Ground-state bootstrap of an anharmonic well in a magnetic field

A spinless particle of unit mass and charge moves in ℝ², with ħ = 1, in a uniform field B = 0.5 across the plane. H = ½(p − A)² + V, with A = ½B(−y, x) and
  V = −0.5(x² + y²) − 0.25(x² + y²)² + 0.5(x² + y²)³ + 2x.
Bound the ground energy E₀ on both sides.

Bounds, including those on V and trial energies, are rounded outwards (lower ones down, upper ones up). Widths and growth factors come from the printed numbers.

Expanded,
  H = 0.5p_x² + 0.5p_y² − 0.25xp_y + 0.25yp_x + 0.5x⁶ + 1.5x⁴y² + 1.5x²y⁴ + 0.5y⁶ − 0.25x⁴ − 0.5x²y² − 0.25y⁴ − 0.46875x² − 0.46875y² + 2x.
Means are averaged over the symmetry y → −y with complex conjugation. The equations of motion are
  i[H, x] = p_x + 0.25y
  i[H, y] = p_y − 0.25x
  i[H, p_x] = 0.25p_y − 3x⁵ − 6x³y² − 3xy⁴ + x³ + xy² + 0.9375x − 2
  i[H, p_y] = −0.25p_x − 3x⁴y − 6x²y³ − 3y⁵ + x²y + y³ + 0.9375y
and stationarity gives
  O = y: ⟨p_y⟩ − 0.25⟨x⟩ = 0
  O = p_x: (4⟨p_y⟩ − 48⟨x⁵⟩ − 96⟨x³y²⟩ − 48⟨xy⁴⟩ + 16⟨x³⟩ + 16⟨xy²⟩ + 15⟨x⟩ − 32)/16 = 0
  O = xy: ⟨xp_y⟩ + ⟨yp_x⟩ − 0.25⟨x²⟩ + 0.25⟨y²⟩ = 0
  O = xp_x: (16⟨p_x²⟩ + 4⟨xp_y⟩ + 4⟨yp_x⟩ − 48⟨x⁶⟩ − 96⟨x⁴y²⟩ − 48⟨x²y⁴⟩ + 16⟨x⁴⟩ + 16⟨x²y²⟩ + 15⟨x²⟩ − 32⟨x⟩)/16 = 0
  O = yp_y: (16⟨p_y²⟩ − 4⟨xp_y⟩ − 4⟨yp_x⟩ − 48⟨x⁴y²⟩ − 96⟨x²y⁴⟩ − 48⟨y⁶⟩ + 16⟨x²y²⟩ + 16⟨y⁴⟩ + 15⟨y²⟩)/16 = 0
No operator lowers the ground energy, so ⟨O†[H, O]⟩ ≥ 0:
  O = x − iy: −⟨xp_y⟩ + ⟨yp_x⟩ + 0.25⟨x²⟩ + 0.25⟨y²⟩ + 1 ≥ 0
  O = p_x + ip_y: (−4⟨p_x²⟩ − 4⟨p_y²⟩ + 48⟨x⁵p_y⟩ − 48⟨x⁴yp_x⟩ + 96⟨x³y²p_y⟩ − 96⟨x²y³p_x⟩ + 48⟨xy⁴p_y⟩ − 48⟨y⁵p_x⟩ − 16⟨x³p_y⟩ + 16⟨x²yp_x⟩ − 16⟨xy²p_y⟩ + 16⟨y³p_x⟩ − 15⟨xp_y⟩ + 15⟨yp_x⟩ + 32⟨p_y⟩ + 144⟨x⁴⟩ + 288⟨x²y²⟩ + 144⟨y⁴⟩ − 32⟨x²⟩ − 32⟨y²⟩ − 15)/16 ≥ 0
  O = p_x − ip_y: (4⟨p_x²⟩ + 4⟨p_y²⟩ − 48⟨x⁵p_y⟩ + 48⟨x⁴yp_x⟩ − 96⟨x³y²p_y⟩ + 96⟨x²y³p_x⟩ − 48⟨xy⁴p_y⟩ + 48⟨y⁵p_x⟩ + 16⟨x³p_y⟩ − 16⟨x²yp_x⟩ + 16⟨xy²p_y⟩ − 16⟨y³p_x⟩ + 15⟨xp_y⟩ − 15⟨yp_x⟩ − 32⟨p_y⟩ + 144⟨x⁴⟩ + 288⟨x²y²⟩ + 144⟨y⁴⟩ − 32⟨x²⟩ − 32⟨y²⟩ − 15)/16 ≥ 0
  O = p_x − ix: (−32⟨p_x²⟩ + 8⟨xp_y⟩ − 8⟨yp_x⟩ − 96⟨x⁶⟩ − 192⟨x⁴y²⟩ − 96⟨x²y⁴⟩ + 272⟨x⁴⟩ + 320⟨x²y²⟩ + 48⟨y⁴⟩ − 18⟨x²⟩ − 16⟨y²⟩ − 64⟨x⟩ + 1)/32 ≥ 0
  O = p_y − iy: (−32⟨p_y²⟩ + 8⟨xp_y⟩ − 8⟨yp_x⟩ − 96⟨x⁴y²⟩ − 192⟨x²y⁴⟩ − 96⟨y⁶⟩ + 48⟨x⁴⟩ + 320⟨x²y²⟩ + 272⟨y⁴⟩ − 16⟨x²⟩ − 18⟨y²⟩ + 1)/32 ≥ 0
Products of x and p are Weyl-ordered.

The lowest Landau level and V ≥ −2.291, which a sum of squares proves, give E₀ ≥ −2.041. With mixed moments, H equals −0.15 + v†Gv, where the positive pivots of G's Gaussian elimination show that it is a sum of squares:
  v = (p_y, ip_x, iy³, ix²y, x³, iy, x, 1), G = [0.5, −0.053, −0.394, −0.699, 0, −0.207, −0.125, 0; −0.053, 0.5, 0, 0, 0.387, 0.125, 0.423, 0.381; −0.394, 0, 0.5, 0.75, −0.033, −0.125, 0.064, −0.032; −0.699, 0, 0.75, 1.5, −0.059, −0.25, 0.113, −0.057; 0, 0.387, −0.033, −0.059, 0.5, 0.081, −0.125, 0; −0.207, 0.125, −0.125, −0.25, 0.081, 0.71325, 0.137, 0.079; −0.125, 0.423, 0.064, 0.113, −0.125, 0.137, 1.39125, 1; 0, 0.381, −0.032, −0.057, 0, 0.079, 1, 0.78], pivots ≈ 0.50, 0.49, 0.19, 0.31, 0.20, 0.010, 0.012, 0.027
So E₀ ≥ −0.15.

By themselves, squares O†O with O above weight 3 add nothing, since their leading terms can't cancel. They count in the rows that impose both ⟨O†O⟩ ≥ 0 and ⟨O†[H, O]⟩ ≥ 0. The weights are 1 for x and y and 3 for each momentum. The table has the least and greatest ⟨H⟩ that the constraints allow, for all O up to a weight, from exactly checked semidefinite duals. The width between them is relative to E₀ − min V ≈ 2.46.

constraints | free moments | lower | upper | width | seconds
squares only | 27 | 0.088 | none | — | 0.03
both, weight 3 | 27 | 0.088 | 0.97 | 0.36 | 0.07
both, weight 4 | 48 | 0.157 | 0.185 | 0.011 | 0.2
both, weight 5 | 76 | 0.17266 | 0.1739 | 5.0×10⁻⁴ | 0.9
both, weight 6 | 106 | 0.1728843 | 0.1728986 | 5.8×10⁻⁶ | 3
both, weight 7 | 148 | 0.17288935 | 0.17288937 | 8.1×10⁻⁹ | 15

A trial state with 46 oscillator states a mode gives E₀ ≤ 0.17288936. With constraints left out at weight 4, each bound's distance from the opposite end of the best interval, [0.17288935, 0.17288936], grows by the factor in brackets:

restriction | lower | upper
momenta appear in no product | 0.127 (×2.9) | 0.84 (×55)
no O above weight 3 mixes variables | 0.123 (×3.1) | 0.52 (×29)
⟨O†[H, O]⟩ ≥ 0 only to weight 3, stationarity kept | 0.155 (×1.1) | 0.197 (×2.0)
⟨O†O⟩ only to weight 3 | 0.088 (×5.3) | 0.54 (×30)

With ⟨H⟩ at most the trial state's energy, the constraints bound other means, beside uncertified values.

mean of | certified at weight 4 | an optimum with squares only
L = xp_y − yp_x | [0.090, 0.107] | 0.10
x² + y² | [0.850, 0.869] | 0.85
x | [−0.626, −0.606] | −0.62
x² − y² | [0.309, 0.326] | 0.31
(x² + y²)² | [1.121, 1.148] | 1.21

The trial states (x + iy)ᵐ exp(−(x² + y²)/4v) have energies
  m = 0: 0.25/v − 0.9375v − 2v² + 24v³ ≤ 1.000 at v = 0.27
  m = 1: 0.5/v − 0.25 − 1.875v − 6v² + 96v³ ≤ 2.343 at v = 0.22
At B = 0, weight 4 and a trial state put the ground energy in [0.142, 0.159], so the diamagnetic shift is in [0.0138, 0.0309]. In other fields, at weight 4:

B | E₀ | ⟨xp_y − yp_x⟩
0.25 | [0.146, 0.174] | [0.041, 0.057]
0.75 | [0.176, 0.204] | [0.140, 0.159]
1 | [0.201, 0.229] | [0.192, 0.212]